Slicing a valley into transverse oscillators

(a) A particle in two dimensions has H = −∇² + V with V = 4x⁴ + x + 64(y − x/4)² (ħ²/2m = 1). E₀ is its lowest energy. Bound E₀ from below by solving for y at fixed x, and from above by a trial state.
(b) As in (a), with V = 4x⁴ + 2x + 64(y − x/4)².
(c) As in (a), with V = 4x⁴ + 4x + 64(y − x/4)².

Bounds are rounded outwards (lower ones down, upper ones up). Gaps and percentages come from the rounded numbers as printed.

(a) At fixed x the y oscillator has energy at least 8. So E₀ is at least the lowest level of a particle on the line, for which now V = 4x⁴ + x + 8. For real W(x), integrating ‖ψ′ + Wψ‖² by parts gives H = A†A + U, with A = d/dx + W and U = V + W′ − W². As A†A ≥ 0, E₀ ≥ inf U, and a number lies under U if the difference can be written with no negative term.

With W = ax, U = 4x⁴ − a²x² + x + a + 8, and inf U is largest near a = 1.41. For W = x,
  W′ = 1 and W² = x²
  U = 4x⁴ − x² + x + 9
  U − 17/2 = 4x⁴ − x² + x + 1/2 = (x + 1/2)²[4(x − 1/2)² + 1] ≥ 0
so E₀ ≥ 17/2 = 8.5.

With W = bx + a, U = 4x⁴ − b²x² + (1 − 2ab)x − a² + b + 8, and inf U is largest near a = 0.304 and b = 1.65. For W = 5x/3 + 1/3,
  W′ = 5/3 and W² = 25x²/9 + 10x/9 + 1/9
  U = 4x⁴ − 25x²/9 − x/9 + 86/9
  U − 1621/180 = 4x⁴ − 25x²/9 − x/9 + 11/20 = (x − 3/5)²[4(x + 3/5)² + 56/675] + (13/675)(x − 3/10)² ≥ 0
so E₀ ≥ 1621/180 > 9.00.

Upper bound, in the plane. Under ψ², let x and y − κx/4 be independent Gaussians with variances α and β, and means x₀ and 0. The Gaussian has ⟨H⟩ = 1/(4α) + 1/(4β) + κ²/(64β) + 4x₀⁴ + 24x₀²α + 12α² + x₀ + 64β + (1 − κ)²(4x₀² + 4α), and α = 7/32, β = 1/16, κ = 13/16 and x₀ = −3/32 give E₀ ≤ 8/7 + 4 + 169/1024 + 138129/262144 + 4 + 2097/65536 < 9.87.

So 9.00 ≤ E₀ ≤ 9.87, a gap of 8.6% of the zero-point energy (10.1). Numerically (uncertified) E₀ ≈ 9.825. On the same scale the lower bounds 8.50 and 9.00 miss it by 13% and 8.2%, and the upper by 0.45%. The problem on the line has its level near 9.631, so slicing causes 24% of the best lower bound's miss.

(b) At fixed x the y oscillator has energy at least 8. So E₀ is at least the lowest level of a particle on the line, for which now V = 4x⁴ + 2x + 8.

With W = ax, U = 4x⁴ − a²x² + 2x + a + 8, and inf U is largest near a = 1.26. For W = x,
  W′ = 1 and W² = x²
  U = 4x⁴ − x² + 2x + 9
  U − 127/16 = 4x⁴ − x² + 2x + 17/16 = 4(x² − 3/8)² + 2(x + 1/2)² ≥ 0
so E₀ ≥ 127/16 > 7.93.

With W = bx + a, U = 4x⁴ − b²x² + (2 − 2ab)x − a² + b + 8, and inf U is largest near a = 0.568 and b = 1.76. For W = 2x + 1/2,
  W′ = 2 and W² = 4x² + 2x + 1/4
  U = 4x⁴ − 4x² + 39/4
  U − 35/4 = 4x⁴ − 4x² + 1 = 4(x² − 1/2)² ≥ 0
so E₀ ≥ 35/4 = 8.75.

With W = kx² + bx + a, U = (4 − k²)x⁴ − 2bkx³ − (2ak + b²)x² + (−2ab + 2k + 2)x − a² + b + 8, and inf U is largest near a = 0.413, b = 1.50 and k = −0.653. For W = −4x²/5 + 8x/5 + 2/5,
  W′ = 8/5 − 8x/5 and W² = 16x⁴/25 − 64x³/25 + 48x²/25 + 32x/25 + 4/25
  U = 84x⁴/25 + 64x³/25 − 48x²/25 − 22x/25 + 236/25
  U − 179/20 = (84/25)(x² + 8x/21 − 3/8)² + (16/175)(x + 7/16)² + 11x²/525 ≥ 0
so E₀ ≥ 179/20 = 8.95.

Upper bound, in the plane. The Gaussian has ⟨H⟩ = 1/(4α) + 1/(4β) + κ²/(64β) + 4x₀⁴ + 24x₀²α + 12α² + 2x₀ + 64β + (1 − κ)²(4x₀² + 4α), and α = 5/24, β = 1/15, κ = 5/6 and x₀ = −1/6 give E₀ ≤ 6/5 + 15/4 + 125/768 + 427/1296 + 64/15 + 17/648 < 9.74.

So 8.95 ≤ E₀ ≤ 9.74, a gap of 7.6% of the zero-point energy (10.4). Numerically (uncertified) E₀ ≈ 9.669. On the same scale the lower bounds 7.93, 8.75 and 8.95 miss it by 17%, 8.8% and 6.9%, and the upper by 0.68%. The problem on the line has its level near 9.477, so slicing causes 27% of the best lower bound's miss.

(c) At fixed x the y oscillator has energy at least 8. So E₀ is at least the lowest level of a particle on the line, for which now V = 4x⁴ + 4x + 8.

With W = ax², U = (4 − a²)x⁴ + (2a + 4)x + 8, and inf U is largest near a = −2.00. For W = −2x²,
  W′ = −4x and W² = 4x⁴
  U = 8
so E₀ ≥ 8.

With W = kx² + bx + a, U = (4 − k²)x⁴ − 2bkx³ − (2ak + b²)x² + (−2ab + 2k + 4)x − a² + b + 8, and inf U is largest near a = 0.799, b = 1.32 and k = −1.19. For W = −5x²/4 + 5x/4 + 3/4,
  W′ = 5/4 − 5x/2 and W² = 25x⁴/16 − 25x³/8 − 5x²/16 + 15x/8 + 9/16
  U = 39x⁴/16 + 25x³/8 + 5x²/16 − 3x/8 + 139/16
  U − 343/40 = 39x⁴/16 + 25x³/8 + 5x²/16 − 3x/8 + 9/80 = (39/16)(x² + 25x/39 − 1/6)² + (77/624)(x + 13/22)² + 3/1760 ≥ 0
so E₀ ≥ 343/40 > 8.57.

Upper bound, in the plane. The Gaussian has ⟨H⟩ = 1/(4α) + 1/(4β) + κ²/(64β) + 4x₀⁴ + 24x₀²α + 12α² + 4x₀ + 64β + (1 − κ)²(4x₀² + 4α), and α = 3/16, β = 1/16, κ = 7/8 and x₀ = −3/8 give E₀ ≤ 4/3 + 4 + 49/256 − 375/1024 + 4 + 21/1024 = 14099/1536 < 9.18.

So 8.57 ≤ E₀ ≤ 9.18, a gap of 5.5% of the zero-point energy (11.0). Numerically (uncertified) E₀ ≈ 9.079. On the same scale the lower bounds 8.00 and 8.57 miss it by 9.8% and 4.6%, and the upper by 0.92%. The problem on the line has its level near 8.892, so slicing causes 37% of the best lower bound's miss.